Quantum bond vibrations in a C₁₅H₁₁⁺ skeleton with one five-membered ring, one six-membered ring and one eight-membered ring

In a Su–Schrieffer–Heeger model without Coulomb terms, 14 π electrons in all, each of spin ½, move on 15 carbon atoms, bonded along 1–2–3–4–5–6–7–8–9–1, 2–7, 5–15–14–13–12–11–10–6. The one-electron matrix h has −t on each of the 17 bonds, and each t is the coordinate of its own untruncated oscillator, with the potential (t − 1)²/κ and the quantum ω. In units of an unstrained bond's hopping, κ = 1 and ω = 0.1. Enclose the ground energy E, counted from the free oscillators' zero-point energy.

Bounds are rounded outwards (lower ones down, upper ones up), and both terms of a bond's energy are rounded so as to lower it. The tables' gaps come from the printed numbers.

At t = 1, det(x + h) = x(x + 1)(x¹³ − x¹² − 16x¹¹ + 16x¹⁰ + 97x⁹ − 99x⁸ − 278x⁷ + 298x⁶ + 369x⁵ − 439x⁴ − 157x³ + 259x² − 41x − 11). The occupied Hückel levels are −2.438, −1.956, −1.619, −1.476, −1.217, −0.741, −0.499, which before rounding give −19.891. A Lewis structure that doubles 1–9, 3–4, 5–15, 6–10, 7–8, 11–12, 13–14, at t = 2, gives E ≤ −7·3 = −21.

At any geometry the electrons' energy is at least −tr|X| − μ, with X = h − μ, and tr|X| ≤ tr(A + XA⁻¹X)/2 for every matrix A > 0. That is quadratic in the t's, so H lies above a set of softened harmonic oscillators. For μ = 0 and a diagonal A, each atom adds −A/2. A bond gains −ct², with c the mean of 1/A on its two atoms, and its ground energy is −c/(1 − κc) + (ω/2)(√(1 − κc) − 1).
A = 2.5, as in McClelland's bound, gives E ≥ −15·1.25 − 17(0.6667 + 0.0113) = −30.276. Better, take A = 2.4 on the eleven atoms with two bonds and 2.8 on the four atoms with three bonds:
eight bonds of type 2–2: c = 5/12, 1 − κc = 7/12, energy −0.7143 − 0.0119
six bonds of type 2–3: c = 65/168, 1 − κc = 103/168, energy −0.6311 − 0.0109
three bonds of type 3–3: c = 5/14, 1 − κc = 9/14, energy −0.5556 − 0.01
So E ≥ −(11·2.4 + 4·2.8)/2 − 8·0.7262 − 6·0.642 − 3·0.5656 = −30.1584.

From above, relaxing the bonds to t = 1 + κp, with p the bond order, moves the levels to −3.78, −3.11, −2.63, −2.36, −1.98, −1.17, −0.84, at an elastic cost of 5.928. From the unrounded levels, that determinant gives E ≤ −25.802, and mixing in states with one phonon and one electron–hole pair gives E ≤ −25.885 (30 ms). The unrounded levels' HOMO–LUMO gap goes from 0.499 to 0.822. The tables give upper minus lower bound relative to the upper bound's gain over Hückel, here 5.994. The choice A = |X|, with μ at the Fermi level, makes the inequality exact at one geometry. At the relaxed one its diagonal is 1.95, 2.39, 2.10, 2.12, 2.37, 2.35, 2.36, 1.97, 2.14, 2.03, 2.10, 2.07, 2.07, 2.10, 2.02. The first two rows are worked above, and the last bound is a separate certificate with a full matrix A.
A | E ≥ | gap
a number | −30.276 | 73%
by number of bonds | −30.1584 | 71%
|X| with every t ≈ 1.58 | no bound: the oscillators are unstable | undefined
|X| at the relaxed geometry | no bound: the oscillators are unstable | undefined
optimized (60 ms) | −26.269 | 6.4%

The optimized A leaves frequencies of 0.14 to 0.79 times ω. Against the determinant it loses 0.467, 15% of that in the potential's minimum and 85% in zero-point energy, while the phonon admixture gains 0.083. Uncertified:
bonds | Hückel p | relaxed t | mean t in the lower bound
1–2 | 0.57 | 1.59 | 1.52
1–9 | 0.65 | 1.64 | 1.64
2–3 | 0.57 | 1.57 | 1.57
2–7 | 0.45 | 1.42 | 1.44
3–4 | 0.68 | 1.68 | 1.67
4–5 | 0.60 | 1.61 | 1.59
5–6 | 0.42 | 1.37 | 1.41
5–15 | 0.54 | 1.54 | 1.51
6–7 | 0.55 | 1.59 | 1.56
6–10 | 0.56 | 1.55 | 1.52
7–8 | 0.57 | 1.55 | 1.53
8–9 | 0.66 | 1.67 | 1.64
10–11 | 0.64 | 1.67 | 1.67
11–12, 13–14 | 0.61 | 1.58 | 1.56
12–13 | 0.63 | 1.66 | 1.65
14–15 | 0.65 | 1.67 | 1.68

one change | range of relaxed t | E ≥, relaxed A | E ≥, optimized A | E ≤ | gap
ω = 0.03 | as above | unstable | −25.983 | −25.828 | 2.6%
ω = 0.3 | as above | unstable | −26.992 | −26.023 | 16%
ω = 0.5 | as above | unstable | −27.630 | −26.136 | 24%
ω = 1 | as above | unstable | −29.040 | −26.359 | 41%
κ = 0.1 | 1.04 to 1.07 | −20.534 | −20.534 | −20.493 | 6.8%
κ = 0.2 | 1.08 to 1.14 | −21.175 | −21.173 | −21.094 | 6.6%
κ = 0.3 | 1.12 to 1.20 | −21.815 | −21.811 | −21.694 | 6.5%
κ = 1.2 | 1.42 to 1.82 | unstable | −27.569 | −27.082 | 6.8%
κ = 1.5 | 1.50 to 2.14 | unstable | −29.557 | −28.880 | 7.5%